Relaxation rate of a kinetically constrained spin chain

In equilibrium the sites of an infinite chain independently hold 0 or 1, with probabilities 1/4 and 3/4. Site i is redrawn at rate 1 in the surroundings 0·11, 1·00, 1·01 and at rate 2 in the surroundings 1·11 (the dot is site i), and is frozen otherwise. Bound the generator's gap Δ.

All bounds are rounded outwards (lower ones down, upper ones up). The percentage width comes from the printed bounds.

Minus the generator is H = Σhᵢ, where hᵢ = g(1 − average over site i), and the rate g depends on the context, which is written with a dot for that site. A site with 11 on its right is always mobile, so that string can spread to free any site, and only constants are invariant.

On 2 free sites (in parentheses) between fixed ones, the nonzero blocks of H are
0(00,01,10,11)11: [[3,−3,0,0], [−1,4,0,−3], [0,0,6,−6], [0,−1,−2,3]]/4, characteristic polynomial x(16x³ − 64x² + 75x − 24), eigenvalues 0, 0.523, 1.35, 2.13
0(01,11)10 (and 3 more with this spectrum): [[3,−3], [−1,1]]/4, eigenvalues 0, 1
1(00,10,11)00 (and 1 more with this spectrum): [[3,−3,0], [−1,4,−3], [0,−1,1]]/4, characteristic polynomial x(16x² − 32x + 13), eigenvalues 0, (4 − √3)/4, (4 + √3)/4
1(00,01,10,11)11: [[6,−3,−3,0], [−1,7,0,−6], [−1,0,7,−6], [0,−2,−2,4]]/4, characteristic polynomial x(4x − 7)(4x² − 17x + 16), eigenvalues 0, (17 − √33)/8, 7/4, (17 + √33)/8
1(01,11)10: [[3,−3], [−1,1]]/2, eigenvalues 0, 2

On 3 free sites, the slowest blocks of H are
0(000,001,010,011,100,101,110,111)11: [[3,−3,0,0,0,0,0,0], [−1,4,0,−3,0,0,0,0], [0,0,6,−6,0,0,0,0], [0,−1,−2,6,0,0,0,−3], [0,0,0,0,6,−3,−3,0], [0,0,0,0,−1,7,0,−6], [0,0,0,0,−1,0,7,−6], [0,0,0,−1,0,−2,−2,5]]/4, characteristic polynomial x(4x − 7)(512x⁶ − 4736x⁵ + 16960x⁴ − 29776x³ + 26676x² − 11319x + 1728), eigenvalues 0, 0.339, 0.702, 1.35, 1.45, …
0(010,011,100,110,111)00 (and 1 more with this spectrum): [[3,−3,0,0,0], [−1,4,0,0,−3], [0,0,3,−3,0], [0,0,−1,4,−3], [0,−1,0,−1,2]]/4, characteristic polynomial x(16x² − 28x + 9)(16x² − 36x + 17), eigenvalues 0, (7 − √13)/8, (9 − √13)/8, (7 + √13)/8, (9 + √13)/8
1(000,010,011,100,110,111)00 (and 1 more with this spectrum): [[3,0,0,−3,0,0], [0,3,−3,0,0,0], [0,−1,7,0,0,−6], [−1,0,0,4,−3,0], [0,0,0,−1,4,−3], [0,0,−2,0,−1,3]]/4, characteristic polynomial x(x − 1)(128x⁴ − 640x³ + 1040x² − 624x + 117), eigenvalues 0, 0.354, 0.685, 1, 1.59, …

Upper bounds. A test function Σₓe^(ikx)uₓ gives Δ ≤ f/S, its Dirichlet form over its variance, per site. Below, [w] is 1 where the string w occurs and 0 elsewhere. For u = [000000] at k = 0, f sums probability × rate × |change|² over one direction of each move that contributes: 00000(1→0)11 27/65536 × 1/4 × 1; 1(1→0)00000 9/16384 × 1/4 × 1. S is the Fourier sum of the covariances at all distances, and both come from unrounded values. The best few distinct bounds from each length of string, with k the best multiple of π/2 or π/3 for each u:
u | mean | covariance at distance 0, 1, … | k | S | f | Δ ≤
[0] | 1/4 | 3/16 | 0 | 3/16 | 225/1024 | 75/64
[00] | 1/16 | 15/256, 3/256 | 0 | 21/256 | 63/1024 | 3/4
[01] | 3/16 | 39/256, −9/256 | π | 57/256 | 135/512 | 45/38
[000] | 1/64 | 63/4096, 15/4096, 3/4096 | 0 | 99/4096 | 63/4096 | 7/11
[010] | 3/64 | 183/4096, −9/4096, 27/4096 | π | 255/4096 | 99/2048 | 66/85
[0000] | 1/256 | 255/65536, 63/65536, 15/65536, 3/65536 | 0 | 417/65536 | 63/16384 | 84/139
[00000] | 1/1024 | 0.000976, 0.000243, 0.0000601, 0.0000143, … | 0 | 1695/1048576 | 63/65536 | 336/565
[000000] | 1/4096 | 0.000244, 0.0000610, 0.0000152, 3.76×10⁻⁶, … | 0 | 6813/16777216 | 63/262144 | 448/757
Optimizing u on 2, 3, 7, 9 sites (2, 4, 64, 256 parameters, 0.5 s) gives Δ ≤ 0.741, 0.568, 0.370, 0.345 at k = 0.

Lower bounds. Let εₘ be the least nonzero level of m consecutive terms with the worst fixed boundary. Terms more than 2 apart commute, so their products are ≥ 0, and ‖h‖ ≤ 2. Squaring the block and adding its translates, as Knabe did, then gives Δ ≥ (mεₘ − 2² × 2)/(m − 2), which no length below makes positive. More flexibly, a semidefinite program makes Σᵢⱼhᵢhⱼ/(m − |i − j|) − γΣhᵢ/m + Y⊗1 − 1⊗Y ≥ 0 on the block, where Y acts on the excited states of m − 1 terms, within each class of strings that they connect. Over all translates Y cancels and only distant products are missing, so H² ≥ γH and Δ ≥ γ.
m | largest matrix | εₘ ≥ | that boundary | unknowns in Y | γ | seconds
3 | 8 | 0.3390 | 0…11 | 23 | fails (≈ −0.076) | 0.05
4 | 16 | 0.2554 | 0…11 | 124 | 0.0841 | 0.1
5 | 32 | 0.2139 | 0…11 | 572 | 0.116 | 0.4
6 | 64 | 0.1900 | 0…11 | 2467 | 0.125 | 6
7 | 128 | 0.1748 | 0…11 | – | not run | 0.05
8 | 256 | 0.1647 | 0…11 | – | not run | 0.2

What mattered at m = 5. Each version of that inequality is limited by a worst block state (uncertified), whose products at distance 0, 1, … add up to about the best γ, in units of its energy. With Y = 0 it has 32, 25, 29, 6, 8% of its energy on successive terms, whereas Y forces equal shares.
version | % of its energy in the leading contexts | products by distance | γ
Y = 0 | 0·11: 71, 1·11: 24, 1·01: 4, 1·00: 1 | 1.241, −0.401, −1.028, 0.027, 0.013 | none
no products beyond distance 2 | 0·11: 65, 1·11: 22, 1·00: 10, 1·01: 3 | 1.2219, −0.4979, −0.6918 | 0.0321
full | 0·11: 90, 1·11: 7, 1·01: 2, 1·00: 1 | 1.067, −0.621, −0.358, 0.022, 0.007 | 0.116

So 0.125 ≤ Δ ≤ 0.345, a width of 64% of the upper bound.